Lowest level of a quantum-well structure with 100 meV barriers

In this cross-section the outer rectangles reach to infinity. The inner columns are 5, 8 and 5 nm wide, and the inner rows, from the top, 4, 8 and 4 nm high.

  1    2    3   [4]   5
  6   [7]   8   [9]  10
 11  [12] [13] [14]  15
 16  [17] [18] [19] [20]
 21   22   23   24   25

Brackets mark the well material, with V = 0 and effective mass m = 0.35. Elsewhere V = 100 meV and m = 0.4. Bound the lowest level E of −∇·c∇ + V in the plane, where c = (38.1/m) meV·nm², and its binding energy below the continuum of the quantum wells. Where is the coarse lower bound's slack?

Bounds, including those on the binding energy, are rounded outwards (lower ones down, upper ones up). Gaps and binding energies come from the printed bounds.

In meV and nm, c = 108.9 in the well and 95.25 outside. Motion along any one column or row costs at least that line's one-dimensional lowest level ε.

line | well widths | ε ≥
column 1, 6, 11, 16, 21 | no well | 100
column 2, 7, 12, 17, 22 | 16 nm | 3.2
column 3, 8, 13, 18, 23 | 12 nm | 5.2
column 4, 9, 14, 19, 24 | unbounded | 0
column 5, 10, 15, 20, 25 | 4 nm | 26.9
row 1, 2, 3, 4, 5 | 5 nm | 20.2
row 6, 7, 8, 9, 10 | 5 nm and 5 nm | 20.2
row 11, 12, 13, 14, 15 | 18 nm | 2.6
row 16, 17, 18, 19, 20 | unbounded | 0
row 21, 22, 23, 24, 25 | no well | 100

The outermost lines put the continuum's edge between 20.2098 and 20.2099. With ε as the potential along the other axis, and the smaller c throughout, the adiabatic bound is E ≥ 5.6 by columns and 6.0 by rows. Hard walls around an 18×12 nm rectangle give E ≤ 108.9×13π²/1296 ≤ 10.8, already a bound state.

Hersch's method gives each shared border its own number p, and adds p∫ψ² over that border to the energy on one side and −p∫ψ² on the other, which changes nothing in total. Each rectangle then separates into intervals with these Robin coefficients at their ends (c∂ψ/∂n + pψ = 0), and E is at least the lowest rectangle's level. The table gives each interval's two coefficients and its ground state, with rounded constants and coordinates measured within the rectangle, and adds up the exact levels, each rounded down.

rectangle | x ends: ground state | y ends: ground state | level ≥
1 | (open, −63.6): exp(0.668x) | (−69.1, open): exp(−0.725y) | 100 − 42.5 − 50.2 = 7.3
2 | (63.6, 90.9): sin(0.429(5−x) + 0.42) | (−102.4, open): exp(−1.08y) | 100 + 17.5 − 110.1 = 7.4
3 | (−90.9, −91.2): cosh(0.958x − 3.2) | (−22.3, open): exp(−0.234y) | 100 − 87.4 − 5.3 = 7.3
4 | (91.2, 86.6): sin(0.433x + 0.48) | (−37.6, open): exp(−0.345y) | 20.4 − 13.0 = 7.4
5 | (−86.6, open): exp(−0.909x) | (−36.2, open): exp(−0.380y) | 100 − 78.8 − 13.8 = 7.4
6 | (open, −94.1): exp(0.988x) | (−17, 69.1): sin(0.0648(4−y) + 0.089) | 100 − 93.0 + 0.3 = 7.3
7 | (94.1, 34.8): sin(0.374x + 0.41) | (−33.2, 102.4): sinh(0.267(4−y) + 0.29) | 15.2 − 7.8 = 7.4
8 | (−34.8, −35.7): cosh(0.402x − 1.5) | (−85.7, 22.3): cosh(0.901(4−y) + 0.27) | 100 − 15.4 − 77.3 = 7.3
9 | (35.7, 97.9): sin(0.378(5−x) + 0.40) | (−30.5, 37.6): sinh(0.273(4−y) + 1.1) | 15.5 − 8.2 = 7.3
10 | (−97.9, open): exp(−1.03x) | (7.1, 36.2): cos(0.292y − 0.25) | 100 − 100.7 + 8.1 = 7.4
11 | (open, −95.3): exp(1.00x) | (10, 17): cos(0.170y − 0.55) | 100 − 95.4 + 2.7 = 7.3
12 | (95.3, −10): sin(0.179x + 0.20) | (11.4, 33.2): sin(0.190(8−y) + 0.56) | 3.4 + 3.9 = 7.3
13 | (10, 8.5): cos(0.138x − 0.59) | (12.4, 85.7): sin(0.221(8−y) + 0.27) | 2.0 + 5.3 = 7.3
14 | (−8.5, 89.6): sin(0.191(5−x) + 0.23) | (8.5, 30.5): sin(0.178(8−y) + 0.56) | 3.9 + 3.4 = 7.3
15 | (−89.6, open): exp(−0.941x) | (−27.2, −7.1): cosh(0.294(8−y) − 0.26) | 100 − 84.3 − 8.3 = 7.4
16 | (open, −95.8): exp(1.01x) | (65.5, −10): sin(0.201y + 0.28) | 100 − 96.4 + 3.8 = 7.4
17 | (95.8, −13.1): sin(0.141x + 0.16) | (94.7, −11.4): sin(0.220y + 0.25) | 2.1 + 5.2 = 7.3
18 | (13.1, 11.3): cos(0.156x − 0.66) | (95, −12.4): sin(0.209y + 0.24) | 2.6 + 4.7 = 7.3
19 | (−11.3, 34.9): sin(0.0859(5−x) + 0.26) | (94.1, −8.5): sin(0.247y + 0.28) | 0.8 + 6.6 = 7.4
20 | (−34.9, open): exp(−0.321x) | (91.1, 27.2): sin(0.414y + 0.46) | −11.2 + 18.6 = 7.4
21 | (open, −67.3): exp(0.707x) | (open, −65.5): exp(0.688y) | 100 − 47.6 − 45.1 = 7.3
22 | (67.3, −11.3): sin(0.130x + 0.18) | (open, −94.7): exp(0.994y) | 100 + 1.6 − 94.2 = 7.4
23 | (11.3, 9.2): cos(0.153x − 0.66) | (open, −95): exp(0.997y) | 100 + 2.2 − 94.8 = 7.4
24 | (−9.2, 22.5): sin(0.0643(5−x) + 0.27) | (open, −94.1): exp(0.988y) | 100 + 0.3 − 93.0 = 7.3
25 | (−22.5, open): exp(−0.236x) | (open, −91.1): exp(0.956y) | 100 − 5.4 − 87.2 = 7.4

Hence E ≥ 7.3, set by rectangles 1, 3, 6, 8, 9, 11, 12, 13, 14, 17, 18, 21 and 24. Subdividing tightens this. Each row below uses the optimal p on its grid for the lower bound, and Rayleigh–Ritz with piecewise biquadratic functions for the upper one. Those end in exponential tails.

parts per inner side | per open side | numbers p | lower | upper | gap/binding | time
1 | 1 | 40 | 7.408 | 7.659 | 2.0% | 8 ms
2 | 2 | 180 | 7.456 | 7.535 | 0.62% | 20 ms
4 | 4 | 760 | 7.494 | 7.516 | 0.17% | 80 ms
8 | 8 | 3120 | 7.5071 | 7.5122 | 0.040% | 0.5 s
16 | 17 | 13284 | 7.5106 | 7.5119 | 0.010% | 3.2 s

It binds by 12.6979 to 12.6993 meV (the table divides by the first), where the adiabatic bound allows 14.3 and the certificate 13.0.

With undivided rectangles, the best p makes all 25 levels equal, and their Lagrange multipliers act as probabilities. On the best trial state the 25 inequalities have a total slack of 7.5119 − 7.408 ≈ 0.10. The shares, uncertified, are:

rectangle | multiplier | trial probability | slack
13 | 50.5% | 50.9% | 13.6%
18 | 14.5% | 14.7% | 0.7%
14 | 13.4% | 13.1% | 18.3%
12 | 11.7% | 11.8% | 14.9%
19 | 3.8% | 3.9% | 5.4%
17 | 2.9% | 3.1% | 0.3%
9 | 0.9% | 0.6% | 7.1%
7 | 0.7% | 0.5% | 5.6%
8 | 0.4% | 0.4% | 21.3%
20 | 0.4% | 0.2% | 4.1%
15 | 0.2% | 0.2% | 7.3%
10 | <0.1% | <0.1% | 0.6%
the other 13 together | 0.6% | 0.6% | 0.8%